54 particles with the Gaussian core exp(−2r²) in a periodic 2D cell

54 identical classical particles lie in a periodic cell of area 54, which is a square. They and their images interact by v(r) = exp(−2r²). Enclose e₀, the least value of the energy per particle e.

Bounds, including those on the frustration, are rounded outwards (lower ones down, upper ones up). Gaps come from the printed bounds.

The edges are 7.348, 7.348, and the wave exp(2πik·x) with indices (n₁ n₂) has k² = q/54, where q = n₁² + n₂². Take Ewald's split v = s + w with w = v and s = 0, as this Gaussian is wide, and let a hat denote the Fourier transform. Then e = b + ½ Σ s(r) + ½ Σ m ŵ(k). The first sum is over a particle's partners and images, averaged over particles, and the second over k ≠ 0, with m = |Σ exp(2πik·x)|²/2916. The constant is b = [ŵ(0) − w(0)]/2 = 0.285398. Both sums are nonnegative, so e₀ ≥ 0.2853.

A Bravais lattice fits if its reciprocal basis has integer indices with determinant ±54. The best found are:
basis | q | first three r (partners) | ½ Σ m ŵ | e, at most
(7 2) (1 8) | 53, 65 | 0.991 (2), 1.097 (2), 1.155 (2) | 0.018693 | 0.30410
(4 −6) (5 6) | 52, 61 | 0.981 (2), 1.063 (2), 1.225 (2) | 0.020482 | 0.30589
(1 7) (8 2) | 50, 68 | 0.962 (2), 1.122 (2), 1.171 (2) | 0.0212422 | 0.30665
(4 6) (7 −3) | 52, 58 | 0.981 (2), 1.036 (2), 1.291 (2) | 0.0218324 | 0.30724
The best of 304 numerical descents is lower by 0.00096. A particle's nearest partners average 0.11 at 0.92–0.93, 0.074 at 0.97, 5.22 at 0.99–1.12, 0.15 at 1.14, 0.074 at 1.17 and 0.074 at 1.21, and its verified energy gives e₀ ≤ 0.30314.

Following Delsarte and Yudin, move a function g(x) = Σ g_k cos(2πk·x)/54 from the first sum to the second. Both stay nonnegative if g lies below s summed over images and g_k ≥ −ŵ(k), and the bound rises by [g₀ − g(0)]/2. Linear programs find g, and Taylor bounds on boxes prove the inequality. Gaps are relative to the 0.0177 between b and the upper bound. Unused waves have g_k = 0, so their ½ Σ m ŵ is dropped, which is listed for the best trial on the same scale. The relaxed (dual) optimum can give an unused wave an impossible m ≤ −0.002, and the first with k² < 5.5 is named.
q up to | waves | lower bound | gap | dropped | violated | seconds
18 | 60 | no gain | – | 98% | m(6 3) = −0.0021 | 0.08
36 | 112 | no gain | – | 97% | m(6 6) = −0.018 | 0.08
58 | 184 | no gain | – | 56% | m(8 3) = −0.048 | 0.09
117 | 372 | 0.30099 | 12% | under 0.1% | m(11 0) = −0.0067 | 0.8
181 | 576 | 0.30143 | 9.7% | under 0.1% | m(13 4) = −0.026 | 1.3
272 | 860 | 0.30144 | 9.6% | under 0.1% | m(15 7) = −0.081 | 1.2
So 0.30144 ≤ e₀ ≤ 0.30314.

Some waves of the best certificate, with m averaged over those related by symmetry (uncertified; 0 means zero within the solvers' tolerance):
indices | number | q | k | ŵ | ŵ + g_k | m, relaxed | m, trial
(1 0) | 4 | 1 | 0.136 | 1.43 | 1.29 | 0 | 4×10⁻⁶
(1 1) | 4 | 2 | 0.192 | 1.31 | 1.17 | 0 | 1×10⁻⁵
(2 0) | 4 | 4 | 0.272 | 1.09 | 0.961 | 0 | 1×10⁻⁶
(4 3) | 8 | 25 | 0.680 | 0.160 | 0.108 | 0 | 0.00025
(6 2) | 8 | 40 | 0.861 | 0.0406 | 0.0154 | 0 | 6×10⁻⁵
(5 4) | 8 | 41 | 0.871 | 0.0371 | 0.0132 | 0 | 0.0019
(6 3) | 8 | 45 | 0.913 | 0.0257 | 0.00670 | 0 | 0.0017
(7 0) | 4 | 49 | 0.953 | 0.0178 | 0.00299 | 0 | 0.0002
(5 5) | 4 | 50 | 0.962 | 0.0163 | 0.00250 | 0 | 0.0096
(7 1) | 8 | 50 | 0.962 | 0.0163 | 0.00235 | 0 | 0.00033
(6 4) | 8 | 52 | 0.981 | 0.0136 | 0.0014 | 0 | 0.0088
(7 2) | 8 | 53 | 0.991 | 0.0124 | 0.00098 | 0 | 0.0083
(7 3) | 8 | 58 | 1.036 | 0.00784 | 0 | 0.16 | 0.18
(6 5) | 8 | 61 | 1.063 | 0.00596 | 0 | 0.14 | 0.25
(8 0) | 4 | 64 | 1.089 | 0.00453 | 0 | 0.25 | 0.0002
(7 4) | 8 | 65 | 1.097 | 0.00413 | 0 | 0.21 | 0.016
(8 1) | 8 | 65 | 1.097 | 0.00413 | 0 | 0.12 | 0.19
(8 2) | 8 | 68 | 1.122 | 0.00314 | 0.00014 | 0 | 0.028
(6 6) | 4 | 72 | 1.155 | 0.00218 | 0.00058 | 0 | 0.00073
(8 3) | 8 | 73 | 1.163 | 0.00199 | 0.00055 | 0 | 0.015
(7 5) | 8 | 74 | 1.171 | 0.00182 | 0.00068 | 0 | 0.0019
Over all waves, and from unrounded values, the trial's ½ Σ (ŵ + g_k) m is 65% of the gap, with 6% from (4 3), and its pairs' s − g is the rest.

The infinite triangular crystal has e = 0.301194. This cell provably frustrates it, by between 0.00024 and 0.0020 per particle.